Necessary and sufficient conditions for the tail 1/r⁴ with interior 1/r to bind

In the continuum in three dimensions, H = −∇² − g v(r) (ħ = 1, mass ½), with v(r) = 1/r for r < 1 and v(r) = 1/r⁴ beyond. For angular momenta ℓ = 0, 1, 4, 5, 6, 7 and 8, bound the coupling at which the first bound state appears.

Bounds and their coefficients are rounded outwards (lower bounds down, sufficient couplings up). The table of lower bounds and the errors come from the printed numbers.

With t = ln r and λ = ℓ + ½, a sector binds exactly when some w(t), which stands for √r times the radial function, has ∫(w′² + λ²w²) dt < g∫q w² dt, where q = r²v. Hölder's inequality and the sharp Sobolev inequality on the line then require g^p I(p) ≥ C(2λ)^(2p−1), with I(p) = ∫q^p dt and C = p^p Γ(p)²/((p − 1)^(p−1) Γ(2p)) (Glaser–Martin–Grosse–Thirring). p = 1 is Bargmann's condition.

I(1) = ∫₀¹ 1 dr + ∫₁^∞ dr/r³ = 1 + 1/2 = 3/2 = 1.5, so g ≥ 4λ/3
I(5/4) ≈ 1.20000, so g ≥ 2.2285λ^(6/5)
I(3/2) ≈ 1.00000, so g ≥ 2.5537λ^(4/3)
I(2) = ∫₀¹ r dr + ∫₁^∞ dr/r⁵ = 1/2 + 1/4 = 3/4 = 0.75, so g ≥ 8λ^(3/2)/3
I(3) = ∫₀¹ r² dr + ∫₁^∞ dr/r⁷ = 1/3 + 1/6 = 1/2 = 0.5, so g ≥ 2.4328λ^(5/3)
I(4) = ∫₀¹ r³ dr + ∫₁^∞ dr/r⁹ = 1/4 + 1/8 = 3/8 = 0.375, so g ≥ 2.1927λ^(7/4)
I(6) = ∫₀¹ r⁵ dr + ∫₁^∞ dr/r¹³ = 1/6 + 1/12 = 1/4 = 0.25, so g ≥ 1.8797λ^(11/6)
p → ∞ is Hardy's bound. q peaks at r = 1, and q ≤ 1 gives g ≥ λ².

The resulting lower bounds on g are:
ℓ | p = 1 | 5/4 | 3/2 | 2 | 3 | 4 | 6 | ∞
0 | 0.666 | 0.970 | 1.013 | 0.942 | 0.766 | 0.651 | 0.527 | 0.250
1 | 2.00 | 3.62 | 4.38 | 4.89 | 4.78 | 4.45 | 3.95 | 2.25
4 | 6.00 | 13.5 | 18.9 | 25.4 | 29.83 | 30.48 | 29.6 | 20.2
5 | 7.33 | 17.2 | 24.7 | 34.3 | 41.6 | 43.31 | 42.7 | 30.2
6 | 8.66 | 21.0 | 30.9 | 44.1 | 55.0 | 58.0 | 58.13 | 42.2
7 | 10.0 | 25.0 | 37.4 | 54.7 | 69.9 | 74.5 | 75.57 | 56.2
8 | 11.3 | 29.0 | 44.2 | 66.0 | 86.1 | 92.7 | 95.06 | 72.2

As v never rises, the s wave also needs √g ∫√v dr ≥ π/2 (Calogero–Cohn), and ∫√v dr ≈ 3.00000 gives g ≥ 0.27.

Any trial w gives a sufficient coupling, the left side's integral over the right's. Calogero's has a kink at r = R, and the Sobolev optimizers are smooth.
ℓ = 0: √min(r/R, R/r) with R = 0.85 gives 1/0.84647, or 1.19. √sech(ln(r/0.76)) gives (3π/8)/1.14497, or 1.0290.
ℓ = 1: min(r/R, R/r)^(3/2) with R = 0.91 gives 3/0.45643, or 6.58. sech(3 ln(r/0.84)/2) gives 4/0.794774, or 5.033.
ℓ = 4: min(r/R, R/r)^(9/2) with R = 0.96 gives 9/0.19239, or 46.8. sech³(3 ln(r/0.9)/2) gives (576/35)/0.532479, or 30.907.
ℓ = 5: min(r/R, R/r)^(11/2) with R = 0.97 gives 11/0.16133, or 68.2. sech³(11 ln(r/0.92)/6) gives (704/35)/0.457298, or 43.99.
ℓ = 6: min(r/R, R/r)^(13/2) with R = 0.97 gives 13/0.13890, or 93.6. sech³(13 ln(r/0.93)/6) gives (832/35)/0.400564, or 59.35.
ℓ = 7: min(r/R, R/r)^(15/2) with R = 0.98 gives 15/0.12194, or 123.1. sech⁵(3 ln(r/0.92)/2) gives (2560/77)/0.433374, or 76.72.
ℓ = 8: min(r/R, R/r)^(17/2) with R = 0.97 gives 17/0.10863, or 156.5. sech⁵(17 ln(r/0.93)/10) gives (8704/231)/0.391919, or 96.15.

A validated node count gives the true thresholds, and relative errors are measured from the middle of its interval. The table has them for the better upper bound and for the best finite p above. Its last columns share out the latter's loss, unless that is negligible, between the two inequalities, in the true state (uncertified).
ℓ | between | upper bound's error | p | its error | Hölder's share | Sobolev's
0 | 1.02626 and 1.02627 | 0.27% | 3/2 | 1.3% | 83% | 17%
1 | 5.0061 and 5.0062 | 0.54% | 2 | 2.3% | 80% | 20%
4 | 30.8244 and 30.8245 | 0.27% | 4 | 1.1% | 81% | 19%
5 | 43.859 and 43.860 | 0.30% | 4 | 1.3% | 80% | 20%
6 | 59.062 and 59.063 | 0.49% | 6 | 1.6% | 74% | 26%
7 | 76.416 and 76.417 | 0.40% | 6 | 1.1% | 77% | 23%
8 | 95.908 and 95.909 | 0.25% | 6 | 0.88% | 80% | 20%